The saturation field of a spin-(3/2, ½) Heisenberg strip with two sites, one pentagon and one hexagon per cell

Each cell n ∈ ℤ has spins aₙ and bₙ of lengths 3/2 and ½ (ħ = 1), and

H = H₀ − h Sᶻ_total, with H₀ = Σₙ [aₙ·bₙ + bₙ·aₙ₊₁ + aₙ·aₙ₊₂].

Bracket h_sat, the least h at which the polarized state is a ground state.

Upper bounds are rounded up.

The polarized state has ⟨H₀⟩ = 2 × 3/4 + 9/4 = 3.75 per cell. A magnon (one spin lowered by a step) of momentum k costs an eigenvalue of h + T, where the Hermitian matrix T has

T_aa = −4 + 3 cos 2k, T_bb = −3, T_ab = 0.5√3 (1 + e^(−ik)).

With u = cos k, det(h + T) = h² + 6u²h − 10h − 18u² − 1.5u + 19.5. This is h(h − 4) at k = 0 and (h − 3)(h − 1) at k = π. Over all k, the largest root in h occurs at k ≈ 0.491π. Below it a magnon lowers the energy, so h_sat ≥ h₁ ≈ 7.349798.

For each spin let ν = s − Sᶻ and β = S⁺/√(2s). Then, summing the quadratic form over sites, H = const + β†(h + T)β + V, with

V = Σₙ [ν(aₙ)ν(bₙ) + ν(bₙ)ν(aₙ₊₁) + ν(aₙ)ν(aₙ₊₂) + (h − 4) ν(aₙ)(ν(aₙ) − 1)/3].

Every part is nonnegative at h₁, so h_sat = h₁ exactly.

For comparison, H is the sum of the translates of

K = (1/2) (a₁·b₁ + a₂·b₂ + b₁·a₂ + b₂·a₃) + a₁·a₃ − h[(1/3) (aᶻ₁ + aᶻ₂ + aᶻ₃) + (1/2) (bᶻ₁ + bᶻ₂)],

whose polarized state lies below all its states with 1, 2, 3 and 4 magnons beyond h ≈ 9.913, 8.432, 6.965 and 5.813 respectively (no larger number needs more than the highest of these), so h_sat ≤ 9.913. Adding to K the best terms that cancel between translates gives 7.34980.

With coupling g on aₙ·aₙ₊₂, the cluster a₁…b₃ confirms each h₁ as h_sat to 0.00001:

g | h₁ | reached at
−1 | 4 | k = 0
0.25 | 4.1267 | k ≈ 0.354π
0.5 | 4.8604 | k ≈ 0.457π
1.5 | 10.2093 | k ≈ 0.496π
2 | 13.1483 | k ≈ 0.498π
3 | 19.0933 | k ≈ 0.499π